Three charges, L = 1 with even parity: bounding the mean square distance of particle 1 from particle 3 from both sides by a moment bootstrap

Particles 1 and 2 move with masses 1 and 4 and charges −1 and −1, around a fixed particle 3 of charge 4. The distances of 1 and 2 from 3 are a and b, and from each other u. Throughout, ∇² stands for Σ∇ᵢ²/mᵢ and ∇f·∇g for Σ∇ᵢf·∇ᵢg/mᵢ, summed over the moving particles. E is the lowest level with orbital angular momentum 1 and even parity. In units with ħ = 1, in which the Coulomb energy of unit charges at unit distance is 1,
  H = −∇²/2 + V, with V = −4/a − 4/b + 1/u.
Take it as known from a trial state that E ≤ −9.1518. The trial state's other means are not bounds, however. The task is to bound the mean square distance of particle 1 from particle 3 in the exact state, without a basis set.

The configurations are |a − b| ≤ u ≤ a + b. The cosines of the triangle's angles at 1, 2 and 3 are c₁ = (a² + u² − b²)/(2au), c₂ = (b² + u² − a²)/(2bu) and c = (a² + b² − u²)/(2ab). The Cartesian coordinates x₁, y₁, x₂, y₂ are measured from 3. The lowest state with angular momentum 0 about the z axis is unique and has no nodes beyond those that its symmetry forces, so it is χ times a function of a, b and u, where χ = x₁y₂ − y₁x₂. As ∇²χ = 0, ∇²(χf) = χΔf, where Δf = ∇²f + 2∇χ·∇f/χ. Then
  |∇a|² = 1, |∇b|² = 1/4, |∇u|² = 5/4, ∇a·∇b = 0, ∇a·∇u = c₁, ∇b·∇u = c₂/4, Δa = 4/a, Δb = 1/b, Δu = 5/u.
The quantity to bound is the mean of O = a². In the trial state, which comes from a large variational calculation, this mean is about 3.2 (computed).

Let ψ be the lowest state, ⟨X⟩ the mean of X with weight |ψ|², and g = ∇ ln(ψ/χ). For any function f, ⟨f(H − E)⟩ = 0, which after integrating by parts reads
  ⟨f|g|²/2 + f(V − E) − Δf/4⟩ = 0.
For any vector field Y, integrating by parts gives
  ⟨Y·g + div Y/2⟩ = 0,
where div includes the weight |χ|², so that div(h∇v) = ∇h·∇v + hΔv. Here Y and ∇f must stay bounded near the charges, have no jumps, and grow at most like a power, so that no boundary term is left. The bootstrap keeps a few of these identities, forgets that they come from a wave function, and allows any probability distribution of the configuration and of g that satisfies them. The bound is the most extreme mean of any allowed distribution. An identity that this distribution already satisfies can't improve it alone. One that it violates may not either, if other distributions tie with it. To prove a bound, add the identities with multipliers, so that f and Y become sums, and κ multiplies the virial theorem, ⟨|g|²/2 − V′/2⟩ = 0, where V′ is the derivative of V with respect to a dilation, which multiplies each term by its degree in length. Completing the square in g gives
  ⟨f(V − E) − κV′/2 − Δf/4 + div Y/2 − |Y|²/(2(f + κ))⟩ ≤ 0, provided that f ≥ 0 and f + κ ≥ 0.
As f ≥ 0, this stays true with E raised to −9.1518. Call the function in these brackets U. Then if O + U ≥ C everywhere, ⟨O⟩ ≥ C, and if O − U ≤ C everywhere, ⟨O⟩ ≤ C. “Proved” means that this was verified rigorously for all configurations by Bernstein subdivision. Proved bounds are rounded outwards. Limits are for ε → 0⁺, and a vanishing probability can still add to a mean that is large there. The distributions are rounded, so they meet even the kept identities only to within about 3% of their terms.

Each round scans a list of 27 simple identities (26 for the upper bound) for single additions, taking each f with its matching Y. It also looks for groups, by adding all the identities up to some degree and, if they gain, dropping the least useful in turn. It sets aside additions that gain too little, are numerically doubtful, or would bring more than 8 new identities or 18 in all. Of the rest it keeps the one with the largest estimate of ln(old gap/new gap)/(n + 1), even if another has a better bound. Here n is the number of identities added, and the gap is to the trial state's mean of O. Any other additions shown are picked afterwards, and only if their bounds are worse and don't nearly tie. The tests on the distributions also come afterwards, and play no part in the choice.

First the lower bound. Start with (1), (2) and (3):
  (1) f = 1: ⟨|g|²⟩/2 − 4⟨1/a⟩ − 4⟨1/b⟩ + ⟨1/u⟩ − E = 0.
  (2) Y = ∇a: ⟨∇a·g⟩ + 2⟨1/a⟩ = 0.
  (3) Y = ∇b: ⟨∇b·g⟩ + ⟨1/b⟩/2 = 0.
With f = 0.12 and Y = 0.4∇a + ∇b, ⟨O⟩ ≥ 0.2 is proved.
The allowed distribution with the smallest ⟨O⟩ is about this one (computed), which no wave function has:
  probability 1 at a = 0.6, b = 1/ε + 0.6, u = 1/ε (particle 2 far away, in line on the same side of 3), with g = −3.33∇a − 8.33∇b
  probability 4ε at a = 1 + ε, b = ε, u = 1 (particle 2 at 3, in line on the same side of 3), with g = −3.33∇a − 8.33∇b

Round 1. Some of the candidate identities, tested on this distribution with E = −9.1518:
  (4) f = u: ⟨u|g|²⟩/2 − 5⟨1/u⟩/4 + 1 − 4⟨u/a⟩ − 4⟨u/b⟩ − E⟨u⟩ = 0.
    Here the left side tends to +∞.
  (5) Y = u∇a: ⟨u∇a·g⟩ + 2⟨u/a⟩ + ⟨c₁⟩/2 = 0.
    Here the left side tends to +∞.
  (6) Y = u∇b: ⟨u∇b·g⟩ + ⟨u/b⟩/2 + ⟨c₂⟩/8 = 0.
    Here the left side tends to −∞.
  (7) Y = ∇u: ⟨∇u·g⟩ + 5⟨1/u⟩/2 = 0.
    Here the left side is 1.25 + 0 ≈ 1.25.
  (8) The virial theorem, from ⟨[H, G]⟩ = 0 for the generator G of dilations: ⟨|g|²⟩/2 − 2⟨1/a⟩ − 2⟨1/b⟩ + ⟨1/u⟩/2 = 0.
    Here the left side is 14.2 − 3.3 − 8.0 + 0 ≈ 2.9.
  (9) f = b: ⟨b|g|²⟩/2 − ⟨1/b⟩/4 − 4 − 4⟨b/a⟩ + ⟨b/u⟩ − E⟨b⟩ = 0.
    Here the left side tends to +∞.
Adding identities to those kept so far would give (computed):
  (4), (5) and (6): no gain (meaning under about 1% of what is left to gain)
  (7): no gain
  (8): ⟨O⟩ ≥ 0.46
  (4), (5), (6) and (9): ⟨O⟩ ≥ 1.25
Keep (4), (5), (6) and (9). With f = 1.72 + 0.1b + 0.37u and Y = (3.5 + 1.2u)∇a + (14 + 3u)∇b, ⟨O⟩ ≥ 1.18 is proved.
One more round was tried, but did not end in a better proved bound.

Now the upper bound. Start with (1), (2) and (3).
No bound is found with these alone, so the search first adds (5), (10), (11), (12), (13), (14), (15) and (16):
  (10) f = a: ⟨a|g|²⟩/2 − ⟨1/a⟩ − 4 − 4⟨a/b⟩ + ⟨a/u⟩ − E⟨a⟩ = 0.
  (11) Y = a∇b: ⟨a∇b·g⟩ + ⟨a/b⟩/2 = 0.
  (12) f = u²: ⟨u²|g|²⟩/2 − 25/8 − 4⟨u²/a⟩ − 4⟨u²/b⟩ + ⟨u⟩ − E⟨u²⟩ = 0.
  (13) Y = u²∇a: ⟨u²∇a·g⟩ + 2⟨u²/a⟩ + ⟨uc₁⟩ = 0.
  (14) f = au: ⟨au|g|²⟩/2 − 5⟨a/u⟩/4 − ⟨u/a⟩ + ⟨a⟩ − 4⟨au/b⟩ − 4⟨u⟩ − ⟨c₁⟩/2 − E⟨au⟩ = 0.
  (15) Y = au∇b: ⟨au∇b·g⟩ + ⟨au/b⟩/2 + ⟨ac₂⟩/8 = 0.
  (16) f = ab: ⟨ab|g|²⟩/2 − ⟨a/b⟩/4 − ⟨b/a⟩ − 4⟨a⟩ + ⟨ab/u⟩ − 4⟨b⟩ − E⟨ab⟩ = 0.
With f = 2.5 + 4.93a + 0.3ab + 0.75au + 0.1874u² and Y = (10.2 + 5u + 0.38u²)∇a + (20 + 40a + 7.5au)∇b, ⟨O⟩ ≤ 5.7 is proved.
The allowed distribution with the largest ⟨O⟩ is about this one (computed), which no wave function has:
  probability 0.742 at a = 2.211, b = 0.231, u = 1.98 (in line on the same side of 3), with g = −1.2∇a − 8.04∇b
  probability 0.25 at a = 0.62, b = 1.61, u = 0.99 (in line on the same side of 3), with g = −2.39∇a − 7.6∇b
  probability 0.008 at a = 1.1, b = 0.26, u = 1.36 (in line on opposite sides of 3), with g = −1.9∇a − 7.94∇b
  probability 3.2ε³ at a = 1/ε + ε, b = ε, u = 1/ε (particle 2 at 3, particle 1 far away, in line on the same side of 3), with g = −0.41∇a − 8∇b
  probability 1.7ε² at a = 1/ε + 0.5, b = 0.5, u = 1/ε (particle 1 far away, in line on the same side of 3), with g = −0.41∇a − 8∇b
  probability 0.57ε² at a = ε + ε², b = ε², u = ε (both at 3, in line on the same side of 3), with g = −4.08∇a − 8∇b
  probability 0.16ε³ at a = ε, b = 1/ε + ε, u = 1/ε (particle 1 at 3, particle 2 far away, in line on the same side of 3), with g = −2.03∇a

Round 1. Some of the candidate identities, tested on this distribution with E = −9.1518:
  (17) Y = b∇a: ⟨b∇a·g⟩ + 2⟨b/a⟩ = 0.
    Here the left side is −1.17 + 1.46 ≈ 0.29.
  (18) Y = bu∇b: ⟨bu∇b·g⟩ + 5⟨u⟩/8 + ⟨bc₂⟩/8 = 0.
    Here the left side is −1.44 + 1.08 + 0.03 ≈ −0.33.
  (7) as above.
    Here the left side is 0.69 + 1.58 ≈ 2.27.
  (19) Y = b∇b: ⟨b∇b·g⟩ + 5/8 = 0.
    Here the left side is −1.11 + 0.63 ≈ −0.48.
Adding identities to those kept so far would give (computed):
  (17): ⟨O⟩ ≤ 5.05
  (18): ⟨O⟩ ≤ 5.31
  (7): ⟨O⟩ ≤ 5.12
  (19): ⟨O⟩ ≤ 4.93
Keep (19). With f = 2.5 + 4.93a + 0.11ab + 0.85au + 0.062u² and Y = (7.5 + 6.5u + 0.26u²)∇a + (20 + 40a − 2.6b + 7.3au)∇b, ⟨O⟩ ≤ 4.98 is proved.

Round 2. Some of the candidate identities:
  (20) Y = a∇a: ⟨a∇a·g⟩ + 5/2 = 0.
  (21) Y = u²∇b: ⟨u²∇b·g⟩ + ⟨u²/b⟩/2 + ⟨uc₂⟩/4 = 0.
  (22) f = bu: ⟨bu|g|²⟩/2 − 5⟨b/u⟩/4 − ⟨u/b⟩/4 − 4⟨bu/a⟩ + ⟨b⟩ − 4⟨u⟩ − ⟨c₂⟩/8 − E⟨bu⟩ = 0.
Adding identities to those kept so far would give (computed):
  (8): no gain
  (9), (18), (20), (21) and (22): ⟨O⟩ ≤ 4.20
  (7): no gain
Keep (9), (18), (20), (21) and (22). Leaving one of them out would give, for example (computed):
  (9), (18), (20) and (21) alone: ⟨O⟩ ≤ 4.82
  (9), (20), (21) and (22) alone: ⟨O⟩ ≤ 4.80
With f = 0.65 + 3.785a − 0.9b + 0.11ab + 1.75au + 0.93bu − 0.6u² and Y = (3.2 + 3a + 2.95u + 0.86u²)∇a + (5 + 30.8a − 8.4b + 15au + 8bu − 5.8u²)∇b, ⟨O⟩ ≤ 4.25 is proved.
One more round was tried, but did not end in a better proved bound.

Together, 1.18 ≤ ⟨O⟩ ≤ 4.25.